Hydrogen in a hard sphere with a magnetic field

In atomic units and without spin, H = ½(p + A)² − 1/r, with A = 0.45(−y, x, 0), in the continuum ball r < 3, with ψ = 0 at its wall. Enclose E, the lowest level with L_z = −2 and even parity in z. Levels are counted within that sector.

Bounds are rounded outwards (lower ones and floors down, upper ones up). Gaps come from the printed numbers.

Split off U = 0.10125(x² + y²), which is at least 0 in the ball. The rest, including 0.45L_z, separates, and local energies bound its first levels:
level | orbital | at least
1 | 3d | 0.392
2 | 5g | 2.337
3 | 4d | 3.009

Try f = r²(3 − r)Y(2, −2), where Y(ℓ, m) are normalized spherical harmonics with Condon–Shortley signs.
  (x² + y²)Y(2, −2) = r²[(6/7)Y(2, −2) − (2√3/21)Y(4, −2)], and ⟨r²⟩ = 252/55.
With ⟨½p²⟩ = 2 and ⟨1/r⟩ = 1/2, E ≤ 2 − 0.5 − 0.9 + 0.39764 ≤ 0.998, and the variance is 2.043. Temple's bound E ≥ ⟨H⟩ − variance/(ρ − ⟨H⟩) needs a floor ρ under level 2 but above ⟨H⟩, and 2.337 is one.

To raise it, replace U by sU, so that every level rises with s. A floor ρ for one level then stays valid at larger s. There, each negative root of (H − ρ)v = μ(H − ρ)²v in a basis gives a floor ρ + 1/μ for one of the levels below (Lehmann). With 56 polynomials, and each s chosen beforehand from their Ritz values:
s | floor used | new floors, from level 1 | seconds, given the matrices
1 | 3.009 for level 3 | 0.711, 2.611 | 0.002
With ρ = 2.611 as the floor for level 2, the single function f gives E ≥ 0.9976 − 2.043/1.613 ≥ −0.3. Four orthogonal functions, each normalized, do better:
function | row of H | row of H² | coefficient
r²(3 − r)Y(2, −2) | 0.9976, 0.9883, −0.0815, 0 | 3.0381, 9.9144, −0.4155, −0.2820 | 50
r²(3 − r)(r − 21/10)Y(2, −2) | 0.9883, 4.1959, −0.0505, −0.0625 | 9.9144, 40.2031, −0.6443, −1.1365 | −12
r⁴(3 − r)Y(4, −2) | −0.0815, −0.0505, 3.3422, 2.1016 | −0.4155, −0.6443, 22.4520, 52.0521 | 3
r⁴(3 − r)(r − 33/14)Y(4, −2) | 0, −0.0625, 2.1016, 8.8446 | −0.2820, −1.1365, 52.0521, 184.8806 | −1
That mixture has ⟨H⟩ ≈ 1916.2504/2654 ≈ 0.72202, ⟨H²⟩ ≈ 1484.516/2654 ≈ 0.55935 and variance 0.03804, so 0.701 ≤ E ≤ 0.723.

Lehmann's lower bound is Temple's for the best mixture. Here it and Ritz's upper bound use polynomials in r, x, y and z that vanish at the wall, and Δ ≈ 1.90 is the distance to level 2.
degree | functions | Lehmann from 2.337 | Lehmann from 2.611 | Ritz | gap/Δ | seconds, given the matrices
3 | 1 | −0.6 | −0.3 | 1.0 | 0.68 | 0.003
4 | 2 | 0.699 | 0.702 | 0.717 | 0.0079 | 0.004
5 | 4 | 0.7058 | 0.7072 | 0.7134 | 0.0033 | 0.003
6 | 6 | 0.71108 | 0.71123 | 0.71168 | 2.4e-4 | 0.003
7 | 9 | 0.711597 | 0.711611 | 0.711628 | 8.9e-6 | 0.003
9 | 16 | 0.711623820 | 0.711623825 | 0.711623848 | 1.2e-8 | 0.004

The best function has ⟨x² + y²⟩ ≈ 3.06 (f has 3.93), and its largest weights are 0.9987 on Y(2, −2), 0.0012 on Y(4, −2) and 7.2e-7 on Y(6, −2) (uncertified).

Scaling the applied field:
factor | steps in s | level 2's floor before | after | lower | upper
0.1 | 0 | 3.147 | 3.147 | 1.20608 | 1.20609
0.3 | 0 | 2.967 | 2.967 | 1.05226 | 1.05227
0.7 | 0 | 2.607 | 2.607 | 0.82136 | 0.82137
1 | 1 | 2.337 | 2.611 | 0.71162 | 0.71163
1.3 | 1 | 2.067 | 2.522 | 0.65088 | 0.65089